Exactly solvable pieces for the spin-1 Heisenberg model on a modulated simple cubic lattice, J = (1/2, 1, −2/3, 1)

Spins 1 sit on an infinite simple cubic lattice with a periodic pattern of couplings. Its 3D cell has six sites (A1, A2, B1, B2, C1, C2), and A2(−1,0,0) is A2 shifted by (−1,0,0) cells. Each cell's 18 bonds form four symmetry classes:
class 1, J₁ = 1/2: A1–A2, A1–A2(−1,0,0), A1–A2(0,−1,0) (making sheets)
class 2, J₂ = 1: B1–C1, B1–C1(−1,0,0), B1–C1(−1,1,0), B2–C2(0,0,1), B2–C2(−1,0,1), B2–C2(0,−1,1) (making sheets)
class 3, J₃ = −2/3: A1–B1, A1–B1(−1,0,0), A1–B1(−1,1,0), A2–B2, A2–B2(0,1,0), A2–B2(−1,1,0) (making sheets)
class 4, J₄ = 1: C1–C2, C1–C2(0,−1,0), C1–C2(1,−1,0) (making sheets)
H = Σ J Sᵢ·Sⱼ counts each bond once, with ħ = 1. Bound the ground-state energy per site, e.

Decimal bounds are rounded outwards (lower ones down, upper ones up). Gaps and percentages come from the printed numbers.

Let cₖ be the mean of ⟨S·S⟩ over class k. The classes have 1/2, 1, 1 and 1/2 bonds per site, so e = (1/4)c₁ + c₂ − (2/3)c₃ + (1/2)c₄. An operator inequality on a small piece, averaged over its symmetry copies, constrains c₁, c₂, c₃ and c₄ in any state. Minimizing e under such constraints gives a lower bound. A piece's sites are numbered as listed, and a sum of spins shares its letter with its quantum number.

Single bonds allow −2 ≤ c₁, c₂, c₃, c₄ ≤ 1, so e ≥ −25/6, with the optimum c = (−2, −2, 1, −2).

Stars.
(a) On the three-arm star {A1, A2, A2(−1,0,0), A2(0,−1,0)}, K = S₂+S₃+S₄ and T = S₁+K give S₁·K = (1/2)T(T+1) − (1/2)K(K+1) − 1, with minimum −4 at (K, T) = (3, 2) (next −3 at (2, 1), then −2 at (1, 0)). Its three bonds of class 1 give 3c₁ ≥ −4, which the last optimum's −6 violates.
(b) On the four-arm star {C1, B1, C2, B1(1,0,0), B1(1,−1,0)}, K = S₂+S₃+S₄+S₅ and T = S₁+K give S₁·K = (1/2)T(T+1) − (1/2)K(K+1) − 1, with minimum −5 at (K, T) = (4, 3) (next −4 at (3, 2), then −3 at (2, 1)). Its bonds 1–2, 1–4, 1–5 (class 2) and 1–3 (class 4) give 3c₂ + c₄ ≥ −5, which the last optimum's −8 violates.
(c) On the six-arm star {C1, B1, C2, B1(1,0,0), C2(0,−1,0), B1(1,−1,0), C2(1,−1,0)}, K = S₂+…+S₇ and T = S₁+K give S₁·K = (1/2)T(T+1) − (1/2)K(K+1) − 1, with minimum −7 at (K, T) = (6, 5) (next −6 at (5, 4), then −5 at (4, 3)). Its bonds 1–2, 1–4, 1–6 (class 2) and 1–3, 1–5, 1–7 (class 4) give 3c₂ + 3c₄ ≥ −7, which the last optimum's −12 violates.
By c₃ ≤ 1, (a), (b) and (c), e = (2/3)(−c₃) + (1/12)(3c₁) + (1/4)(3c₂ + c₄) + (1/12)(3c₂ + 3c₄) ≥ −2/3 − 1/3 − 5/4 − 7/12 = −17/6, now at c = (−4/3, −4/3, 1, −1).

Complete multipartite pieces.
(d) On the square {B1, C2, C1, C1(−1,1,0)} (opposite corners first), K = S₁+S₂, L = S₃+S₄ and T = K+L give K·L = (1/2)T(T+1) − (1/2)L(L+1) − (1/2)K(K+1), with minimum −6 at (K, L, T) = (2, 2, 0) (next −5 at (2, 2, 1)). Its bonds 1–3, 1–4 (class 2) and 2–3, 2–4 (class 4) give 2c₂ + 2c₄ ≥ −6, which the last optimum's −14/3 satisfies.
They gain nothing, as c = (−4/3, −4/3, 1, −1) still satisfies all 3 inequalities kept for these pieces. The others are 2c₁ + 2c₃ ≥ −6, from equal weights on the square {A1, B2, A2, A2(0,−1,0)} (opposite corners first); and 2c₂ + 2c₃ ≥ −6, from equal weights on the square {A1, C1(−1,0,0), B1, B1(−1,0,0)} (opposite corners first).

Trial states give upper bounds.
Put A2, B2 and C1 down and A1, B1 and C2 up in every cell. Then 3 of 3, 6 of 6, 0 of 6 and 3 of 3 bonds are antiparallel, so c = (−1, −1, 1, −1) and e ≤ −29/12 < −2.4166.
On each antiparallel bond, with i up and j down, now apply exp(−2iθ SˣᵢSʸⱼ), and write s = sin θ, u = cos θ. These gates commute, and a partner of spin S shortens a site's mean spin by u^(2S). Summing 2S over a site's partners gives m = 6 (A1, A2, B1, B2) and 12 (C1, C2). With g = uᵐ⁻¹, a gated bond's ⟨S·S⟩ is multiplied by gᵢgⱼ + s(gᵢ + gⱼ), and any other's by u^(2S) for each partner that its ends don't share:
  c₁ = −u¹⁰ − 2su⁵
  c₂ = −u¹⁶ − su⁵ − su¹¹
  c₃ = u¹²
  c₄ = −u²² − 2su¹¹
At s = 0.09, c ≈ (−1.13653, −1.11126, 0.95237, −1.08655) and e ≤ −2.5735.

Each row keeps the pieces above it, except in the last column. Gaps run from the exact fractions above to the −2.5735 of the gated state, relative to its magnitude.
pieces added | inequalities kept for these pieces (the strongest for each left side) | e ≥ | gap | e ≥ from these and single bonds
single bonds | 8 | −4.1667 | 62% | −4.1667
stars | 19 | −2.8334 | 10% | −2.8334
complete multipartite pieces | 3 | −2.8334 | 10% | −3.6667
The last column also rests on:
  for complete multipartite pieces, e = (1/4)c₁ + (1/2)c₂ + (2/3)(−c₃) + (1/4)(2c₂ + 2c₄) ≥ −1/2 − 1 − 2/3 − 3/2 = −11/3
Of the inequalities kept in all rows together, 16 aren't printed above, as no bound in the table needs them.

So −2.8334 ≤ e ≤ −2.5735. The gated state leaves slack 0.0476 in c₃ ≤ 1, 0.5904 in (a), 0.5797 in (b) and 0.4066 in (c). Multiplied by 2/3, 1/12, 1/4 and 1/12, that is 12%, 19%, 56% and 13% of the gap of 0.2599. With e ≤ −2.5735, single bonds and the lettered inequalities force −1.334 ≤ c₁ ≤ −0.294; −1.853 ≤ c₂ ≤ −0.813; c₃ ≥ 0.610; −1.520 ≤ c₄ ≤ 0.559.